Three charged spinless bosons on a sphere around a monopole

Three charged spinless bosons move on a continuous sphere of radius R = 0.5 bohr, pierced evenly by four flux quanta (all Landau levels, no Zeeman term). In units of R and ħ²/mR², and with kinetic momenta π, H = Σ½πᵢ² + ΣV over three pairs, with V = 0.5/r along the chord r. E is the lowest level with L = 2.

Bounds are rounded outwards (lower ones down, upper ones up). Gaps come from the printed numbers.

Shells l = 2, 3, 4, 5, … have energies 1, 4, 8, 13, … This symmetry first occurs in the configuration (2)³, and has 1, 2, 3, 2, 4, 1, 3, … multiplets at kinetic energies 3, 6, 9, 10, 13, 15, 16, … So r ≤ 2 gives E ≥ 3 + 3 × 0.25 = 3.75.

In Legendre polynomials 1/r = ΣPₖ and r = 4/3 − (4/5)P₁ − (4/21)P₂ − (4/45)P₃ − (4/77)P₄ − … By exchange symmetry and angular momentum J, that state and the first of some other symmetries have these numbers of pairs.
pair | J | ⟨1/r⟩ = ⟨P₀⟩ + ⟨P₁⟩ + … | ⟨r⟩ | L = 2 | L = 3 | L = 0 | L = 4
(2)², symmetric | 0 | 1 − 2/3 + 2/7 − 1/14 + 1/126 = 5/9 | 20/11 | 7/5 | 0 | 0 | 0
(2)², symmetric | 2 | 1 − 1/3 − 3/49 + 2/49 + 1/441 = 286/441 | 2600/1617 | 4/7 | 15/7 | 3 | 11/7
(2)², symmetric | 4 | 1 + 4/9 + 4/49 + 1/196 + 1/15876 ≈ 1.5312 | 0.96177 | 36/35 | 6/7 | 0 | 10/7
For L = 2, first order is 3 + 0.5 × (0.7778 + 0.3706 + 1.5749), so E ≤ 4.362. Bazley's V ≥ Π(ΠV⁻¹Π)⁻¹Π, with Π projecting on this configuration, puts 1/⟨r⟩ for ⟨1/r⟩, giving 3 + 0.5 × (0.7700 + 0.3554 + 1.0695) ≈ 4.097. The untouched levels start at 6, so E ≥ 4.097.

Projecting V + c on all products under a kinetic cut leaves the others above cut − 3c. For example 1/(V + 14.2) ≈ 0.0681 − 0.00208P₁ − 0.00191P₂ − 0.00177P₃ − … Against Rayleigh–Ritz there, relative to the Coulomb shift 1.30:
cut | multiplets | c | lower | upper | gap | time
9 | 3 | 1.5 | 4.232 | 4.325 | 7.2% | 9 ms
13 | 8 | 2.8 | 4.256 | 4.311 | 4.2% | 20 ms
21 | 24 | 5.5 | 4.272 | 4.305 | 2.5% | 40 ms
31 | 51 | 8.8 | 4.280 | 4.302 | 1.7% | 0.20 s
47 | 110 | 14.2 | 4.285 | 4.301 | 1.2% | 1.7 s
At the last cut c = 0 would give 4.260. Altogether 4.285 ≤ E ≤ 4.301. In the trial state's main configurations, the projected (and trial) state has weight 0.988 (0.987) in (2)³, 0.009 (0.011) in (2)²(3) and 0.001 (0.001) in (2)(3)², and its pairs average P₁ ≈ −0.243 (−0.244), P₂ ≈ 0.114 (0.111) and P₃ ≈ −0.033 (−0.034).

The same method encloses those other symmetries' lowest levels.
symmetry | first in | first order | lowest level | against E
L = 3 | (2)³ | 3 + 0.5 × (1.3897 + 1.3125) ≈ 4.351 | [4.277, 4.292] | order undecided
L = 0 | (2)³ | 3 + 0.5 × (1.9456) ≈ 3.973 | [3.97141, 3.97145] | 0.31355 to 0.32959 below
L = 4 | (2)³ | 3 + 0.5 × (1.0191 + 2.1874) ≈ 4.603 | [4.501, 4.528] | 0.200 to 0.243 above